A quantum Hall bilayer at total filling 1 of graphene's N = 3 Landau level, with Yukawa repulsion

Spin-polarized electrons, half in each of two infinite planes, are confined to graphene's N = 3 Landau level, at total filling ν = 1, with no tunnelling. Lengths are in magnetic lengths ℓ, and energies in e²/ℓ. The pair potential is v(r) = exp(−0.8r)/r, with transform v̂(k) = 2π/√(k² + 0.64). The level's form factor is F = 1 − (5/4)x + (1/4)x² − (1/96)x³, with x = k². Between the layers it is v_o = v(√(r² + d²)), for separations d = 0.3, 0.6 and 3. We bound ε, the least interaction energy per particle less the uniform mean field, in this projected model.

Bounds are rounded outwards: lower ones and their terms down, and upper ones (the trial states' energies) up. Gaps and percentages come from the printed numbers.

A particle has on average aₘ ≥ 0 partners of relative angular momentum m in its own layer, and bₘ ≥ 0 in the other. The guiding centres Rⱼ have three nonnegative structure factors s = ⟨|Σⱼσⱼ exp(ik·Rⱼ)|²⟩/N, averaged over angles. In s₊, σ = 1 and the mean density's peak is removed; in s₋, σ = ±1 by layer; and in sₓ, σ flips the layer. With [f] = ∫s f exp(−x/2) dx, x = k² and Laguerre's Lₘ(x),

aₘ = 1 − 2(−1)ᵐ + ([Lₘ]₊ + [Lₘ]₋)/2, bₘ = 1 + ([Lₘ]₊ − [Lₘ]₋)/2, [Lₘ]ₓ = (−1)ᵐ(2 − bₘ).

The last relation holds because swapping a pair's labels is, by the statistics, swapping its positions. Likewise aₘ = 0 for even m. With U_± = F²(v̂ ± v̂_o)/(8π), ε = ε₀ + ([U₊]₊ + [U₋]₋)/2, where ε₀ = −½∫(U₊ + U₋) exp(−x/2) dx = −0.14737, rounded down. Since s ≥ 0, any W ≤ U has [W] ≤ [U], and any Y ≥ 0 has [Y] ≥ 0. A certificate is a W whose moment the constraints bound from below. Interval arithmetic proves each inequality for all x > 0.

d = 0.3.
W₊ = 0.00925L₀ + 0.00535L₂ + 0.0053L₄ + 0.0058L₅ + 0.003L₆ + 0.0001L₇ = 0.0288 − 0.0796x + 0.14225x²/2 − 0.1427x³/6 + 0.0828x⁴/24 − 0.0259x⁵/120 + 0.0037x⁶/720 − 0.0001x⁷/5040 ≤ U₊
W₋ = 0.00935L₀ + 0.00535L₂ + 0.0053L₄ + 0.0058L₅ + 0.003L₆ + 0.0001L₇ = 0.0289 − 0.0796x + 0.14225x²/2 − 0.1427x³/6 + 0.0828x⁴/24 − 0.0259x⁵/120 + 0.0037x⁶/720 − 0.0001x⁷/5040 ≤ U₋
Y = 0.0001L₀ ≥ 0

x | 0.5 | 1.1 | 2 | 2.9 | 4 | 6.6 | 7.9 | 10
U₊ | 0.0769 | 0.0024 | 0.0845 | 0.1257 | 0.0786 | 0.0559 | 0.3069 | 1.002
W₊ | 0.0040 | 0.0004 | 0.0125 | 0.0188 | 0.0092 | 0.0213 | 0.1203 | 0.4191
U₋ | 0.0122 | 0.0005 | 0.0202 | 0.0346 | 0.0246 | 0.0214 | 0.1265 | 0.4548
W₋ | 0.0041 | 0.0005 | 0.0126 | 0.0189 | 0.0093 | 0.0214 | 0.1204 | 0.4192
Y | 0.0001 | 0.0001 | 0.0001 | 0.0001 | 0.0001 | 0.0001 | 0.0001 | 0.0001

So [W₊]₊ + [W₋]₋ − [Y]ₓ = 0.068 − 0.0576ν + 0.0116a₅ + 0.0002a₇, and ε ≥ −0.14737 + 0.00520 = −0.14217.

d = 0.6.
W₊ = 0.0126L₀ + 0.0073L₂ + 0.0071L₄ + 0.00785L₅ + 0.00405L₆ + 0.0002L₇ = 0.0391 − 0.10795x + 0.19335x²/2 − 0.1949x³/6 + 0.1141x⁴/24 − 0.03635x⁵/120 + 0.00545x⁶/720 − 0.0002x⁷/5040 ≤ U₊
W₋ = 0.0127L₀ + 0.0073L₂ + 0.0071L₄ + 0.00785L₅ + 0.00405L₆ + 0.0002L₇ = 0.0392 − 0.10795x + 0.19335x²/2 − 0.1949x³/6 + 0.1141x⁴/24 − 0.03635x⁵/120 + 0.00545x⁶/720 − 0.0002x⁷/5040 ≤ U₋
Y = 0.0001L₀ ≥ 0

x | 0.5 | 1.1 | 2 | 2.9 | 4 | 6.4 | 7.8 | 10
U₊ | 0.0680 | 0.0021 | 0.0721 | 0.1060 | 0.0657 | 0.0294 | 0.2326 | 0.8316
W₊ | 0.0055 | 0.0006 | 0.0169 | 0.0254 | 0.0124 | 0.0191 | 0.1505 | 0.5664
U₋ | 0.0211 | 0.0008 | 0.0326 | 0.0542 | 0.0374 | 0.0195 | 0.1633 | 0.6257
W₋ | 0.0056 | 0.0007 | 0.0170 | 0.0255 | 0.0125 | 0.0192 | 0.1506 | 0.5665
Y | 0.0001 | 0.0001 | 0.0001 | 0.0001 | 0.0001 | 0.0001 | 0.0001 | 0.0001

So [W₊]₊ + [W₋]₋ − [Y]ₓ = 0.092 − 0.0782ν + 0.0157a₅ + 0.0004a₇, and ε ≥ −0.14737 + 0.00690 = −0.14047.

d = 3.
W₊ = 0.01466L₀ − 0.000005L₁ + 0.008465L₂ − 0.000005L₃ + 0.008045L₄ + 0.009015L₅ + 0.00469L₆ + 0.0003L₇ = 0.045165 − 0.124405x + 0.22352x²/2 − 0.226625x³/6 + 0.13397x⁴/24 − 0.043455x⁵/120 + 0.00679x⁶/720 − 0.0003x⁷/5040 ≤ U₊
W₋ = 0.01468L₀ + 0.000005L₁ + 0.008475L₂ + 0.000005L₃ + 0.008055L₄ + 0.009025L₅ + 0.0047L₆ + 0.0003L₇ = 0.045245 − 0.124615x + 0.22387x²/2 − 0.226975x³/6 + 0.13418x⁴/24 − 0.043525x⁵/120 + 0.0068x⁶/720 − 0.0003x⁷/5040 ≤ U₋
Y = 0.00002L₀ − 0.00001L₁ + 0.00001L₂ − 0.00001L₃ + 0.00001L₄ − 0.00001L₅ + 0.00001L₆ − 0.00001L₇ = 0.00001 + 0.00004x − 0.00012x²/2 + 0.00022x³/6 − 0.00024x⁴/24 + 0.00016x⁵/120 − 0.00006x⁶/720 + 0.00001x⁷/5040 ≥ 0

x | 0.5 | 1 | 1.6 | 4 | 6.2 | 10 | 15.2 | 39.2
U₊ | 0.04636 | 0.00002 | 0.02739 | 0.05166 | 0.01362 | 0.7287 | 0.6347 | 3360
W₊ | 0.00652 | −0.00002 | 0.01046 | 0.01422 | 0.01348 | 0.6499 | 0.6302 | 3310
U₋ | 0.04274 | 0.00002 | 0.02678 | 0.05150 | 0.01361 | 0.7286 | 0.6347 | 3360
W₋ | 0.00653 | −0.00003 | 0.01046 | 0.01423 | 0.01346 | 0.6501 | 0.6278 | 3320
Y | 0.00002 | 0.00002 | 0.00002 | 0.00005 | 0.00009 | 0.00092 | 0.00776 | 81.76

So [W₊]₊ + [W₋]₋ − [Y]ₓ = 0.10608 − 0.09033ν + 0.01804a₅ + 0.0006a₇ + 0.00001b₇, and ε ≥ −0.14737 + 0.00787 = −0.13950.

Upper bounds come from Hartree–Fock states. In a coherent one every electron is in the layers' even superposition, and in a staggered one each layer has its own shifted copy of the pattern.

State | d = 0.3 | d = 0.6 | d = 3
coherent uniform occupation | −0.1197 | −0.1043 | −0.0762
staggered stripes | −0.1117 (period 7.9) | −0.1101 (period 7.2) | −0.1090 (period 6.8)
staggered triangular Wigner crystal | −0.0910 | −0.0897 | −0.0883
staggered square Wigner crystal | −0.0930 | −0.0905 | −0.0880
staggered square crystal of 2-particle bubbles | −0.0988 | −0.0969 | −0.0937

Optimized lower bounds follow, first from the pair constraints up to a given m, and last with one group of them left out.

Constraints | d = 0.3 | d = 0.6 | d = 3 | Time
s ≥ 0 alone | −0.1474 | −0.1474 | −0.1474 | –
m ≤ 1 | −0.1474 | −0.1474 | −0.1474 | 0.2 s
m ≤ 3 | −0.1474 | −0.1474 | −0.1474 | 0.1 s
m ≤ 5 | −0.1460 | −0.1455 | −0.1454 | 0.2 s
m ≤ 7 | −0.1420 | −0.1403 | −0.1394 | 0.4 s
m ≤ 11 | −0.1414 | −0.1392 | −0.1379 | 0.3 s
m ≤ 15 | −0.1414 | −0.1391 | −0.1379 | 0.6 s
m ≤ 19 | −0.1413 | −0.1391 | −0.1379 | 0.8 s
m ≤ 19 without the statistics' zeros | −0.1414 | −0.1393 | −0.1386 | –
m ≤ 18 without aₘ ≥ 0 | −0.1466 | −0.1464 | −0.1464 | –
m ≤ 19 without bₘ ≥ 0 | −0.1414 | −0.1391 | −0.1379 | –
m ≤ 19 without sₓ ≥ 0 | −0.1414 | −0.1391 | −0.1379 | –

With gaps relative to the best trial energy:
At d = 0.3, −0.1413 ≤ ε ≤ −0.1197 (18%).
At d = 0.6, −0.1391 ≤ ε ≤ −0.1101 (26%), so the coherent uniform state (Halperin's 111) isn't the ground state.
At d = 3, −0.1379 ≤ ε ≤ −0.1090 (27%), so the coherent uniform state (Halperin's 111) isn't the ground state.

The first amplitudes at the relaxations' optima are uncertified, and 0 means under 0.0005.

m | 0 | 1 | 2 | 3 | 4 | 5 | 6 | 7
pseudopotential Vₘ in a layer | 0.157 | 0.0666 | 0.0820 | 0.0631 | 0.0739 | 0.0645 | 0.0430 | 0.0226
d = 0.3, Vₘ across | 0.115 | 0.0594 | 0.0613 | 0.0524 | 0.0531 | 0.0457 | 0.0328 | 0.0208
d = 0.3, aₘ | 0 | 2.26 | 0 | 0.87 | 0 | 0 | 0 | 4.81
d = 0.3, bₘ | 0.32 | 1.72 | 0 | 2.30 | 1.23 | 2.04 | 0.63 | 0
d = 0.6, Vₘ across | 0.0853 | 0.0501 | 0.0470 | 0.0416 | 0.0392 | 0.0334 | 0.0252 | 0.0176
d = 0.6, aₘ | 0 | 2.25 | 0 | 0.99 | 0 | 0 | 0 | 4.03
d = 0.6, bₘ | 0.11 | 1.74 | 0 | 2.74 | 0.39 | 3.40 | 0.18 | 0.17
d = 3, Vₘ across | 0.00912 | 0.00745 | 0.00634 | 0.00546 | 0.00469 | 0.00399 | 0.00336 | 0.00281
d = 3, aₘ | 0 | 2.26 | 0 | 1.10 | 0 | 0 | 0 | 3.42
d = 3, bₘ | 0.003 | 1.70 | 0.23 | 2.21 | 1.20 | 2.94 | 0.28 | 0.60